Sums of squares for a spin-½ chain with ZZZ, XX and ZZ terms

Each site n ∈ ℤ has a spin ½, with Pauli matrices Xₙ, Yₙ, Zₙ, and

H = Σₙ [−ZₙZₙ₊₁Zₙ₊₂ − XₙXₙ₊₁ − ZₙZₙ₊₁].

Bound the ground-state energy per site, e, by writing H as a constant plus squares.

Bounds are rounded outwards (lower ones down, upper ones up), but values after ≈ are rounded to the nearest. Gaps come from the printed numbers.

Term by term, e ≥ −3. Anticommuting terms do better: (−Z₁Z₂Z₃ − X₃X₄)² = 2, which leaves −Z₁Z₂, so e ≥ −1 − √2 ≥ −2.415.

A square A†A has a nonnegative mean, and a Pauli string's lies in [−1, 1]. Write ≃ for equality once summed over translates.
A = 5 − Z₂ − 2X₁X₂ − 2Z₂Z₃ − 2Z₂Z₃Z₄ has A†A = 38 − 10Z₂ + 4Z₃ + 8Z₄ − 20X₁X₂ − 20Z₂Z₃ + 4Z₃Z₄ − 20Z₂Z₃Z₄ ≃ 38 + 2Z₁ − 20X₁X₂ − 16Z₁Z₂ − 20Z₁Z₂Z₃.
The summand of H is then ≃ 0.05 A†A − 1.9 − 0.1 Z₁ − 0.2 Z₁Z₂, so e ≥ −1.9 − 0.1 − 0.2 = −2.2.

A better choice:
B = 11 − 4Z₂ − 4X₁X₂ − 4Z₂Z₃ − 3Z₂Z₃Z₄ has B†B = 178 − 88Z₂ + 32Z₃ + 24Z₄ − 88X₁X₂ − 88Z₂Z₃ + 24Z₃Z₄ − 66Z₂Z₃Z₄ ≃ 178 − 32Z₁ − 88X₁X₂ − 64Z₁Z₂ − 66Z₁Z₂Z₃.
C = 6 + 2Z₄ − 4X₁X₂ − 3Z₂Z₃ − 2iX₁Y₂Z₃ − 4Z₂Z₃Z₄ has C†C = 85 + 48Z₄ − 36X₁X₂ − 68Z₂Z₃ − 60Z₂Z₃Z₄ ≃ 85 + 48Z₁ − 36X₁X₂ − 68Z₁Z₂ − 60Z₁Z₂Z₃.
The summand of H is then ≃ (1/115) B†B + (3/460) C†C − 967/460 − (4/115) Z₁ − (4/115) Z₁Z₂Z₃, so e ≥ −967/460 − 4/115 − 4/115 = −999/460 ≈ −2.1717.

A better choice:
D = 12 + iX₁Y₂ + iX₂Y₃ − 6Z₃Z₄ − 4X₄X₅ − 6Z₂Z₃Z₄ has D†D = 234 + 72Z₂ − 144Z₃Z₄ − 96X₄X₅ − 12X₂X₃Z₄ − 144Z₂Z₃Z₄ − 12X₁X₂Z₃Z₄ ≃ 234 + 72Z₁ − 96X₁X₂ − 144Z₁Z₂ − 12X₁X₂Z₃ − 144Z₁Z₂Z₃ − 12X₁X₂Z₃Z₄.
E = 5 − 4X₁X₂ − 3iX₁Y₂ − 2Z₂Z₃ − 2Z₂Z₃Z₄ has E†E = 58 − 24Z₂ + 8Z₄ − 40X₁X₂ − 20Z₂Z₃ + 12X₁X₂Z₃ − 20Z₂Z₃Z₄ + 12X₁X₂Z₃Z₄ ≃ 58 − 16Z₁ − 40X₁X₂ − 20Z₁Z₂ + 12X₁X₂Z₃ − 20Z₁Z₂Z₃ + 12X₁X₂Z₃Z₄.
F = 8X₁X₂ + 8iX₁Y₂ − Z₂Z₃ − Z₃Z₄ − 3X₁X₃ has F†F = 139 − 128Z₂ − 48X₂X₃ + 2Z₂Z₄ − 16X₁X₂Z₃ − 16X₁X₂Z₃Z₄ ≃ 139 − 128Z₁ − 48X₁X₂ + 2Z₁Z₃ − 16X₁X₂Z₃ − 16X₁X₂Z₃Z₄.
The summand of H is then ≃ (1/174) D†D + (1/116) E†E + (1/464) F†F − 995/464 − (1/232) Z₁Z₃, so e ≥ −995/464 − 1/232 = −997/464 ≈ −2.1487.

Matrix-product states of bond dimension χ give e ≤ −2.12499 (χ = 2), −2.12562 (χ = 4) and −2.12566 (χ = 8 to 32). From its unrounded means, the best has ⟨D†D⟩ = 1.8, ⟨E†E⟩ = 1.08 and ⟨F†F⟩ = 1.367. With their weights these contribute 0.0103 + 0.0093 + 0.0029 = 0.0225 to its excess of about 0.0230 over −997/464, and the leftover strings the rest. The best product state found has −2.00000, which puts the correlation energy at about 0.12566. Gaps to −2.12566 below are fractions of that.

A semidefinite program finds the best squares built from all strings, of limited length, in a window of sites, with leftover terms of H bounded by their size:

most factors | most sites spanned | window | strings | e ≥ | gap | time
1 | 1 | 4 | 13 | −3 | 696% | 0.01 s
1 | 1 | 12 | 37 | −3 | 696% | 0.02 s
2 | 2 | 4 | 40 | −2.141 | 12% | 0.02 s
2 | 2 | 10 | 112 | −2.1310 | 4.2% | 0.1 s
2 | 3 | 6 | 100 | −2.1275 | 1.5% | 0.08 s
3 | 3 | 4 | 112 | −2.1346 | 7.1% | 0.06 s
3 | 3 | 6 | 208 | −2.1273 | 1.3% | 0.5 s
2 | 3 | 10 | 184 | −2.12645 | 0.63% | 0.4 s
3 | 3 | 8 | 304 | −2.12582 | 0.13% | 4 s
3 | 4 | 6 | 397 | −2.1273 | 1.3% | 2 s

So −2.12582 ≤ e ≤ −2.12566. The lower bound comes from the row (3, 3, 8), by a separate certificate that is not printed. The row (2, 3, 10) falls from −2.12645 to −2.1268 when the squares may not use Zₙ anywhere, −2.1268 without Yₙ, −2.1268 without Xₙ, −2.12655 without ZₙYₙ₊₁, −2.12655 without XₙYₙ₊₁, −2.12655 without YₙXₙ₊₁, −2.12653 without ZₙXₙ₊₁ and −2.12653 without XₙZₙ₊₁. Other strings, which it uses no more than these, were not tested.

uncertified mean | best row's optimum | trial state
ZₙZₙ₊₁Zₙ₊₂ | 0.936 | 0.936
XₙXₙ₊₁ | 0.254 | 0.253
ZₙZₙ₊₁ | 0.936 | 0.936
Zₙ | 0.935 | 0.936
ZₙZₙ₊₂ | 0.877 | 0.878
XₙXₙ₊₁Zₙ₊₂ | 0.234 | 0.234
XₙXₙ₊₁Zₙ₊₂Zₙ₊₃ | 0.234 | 0.234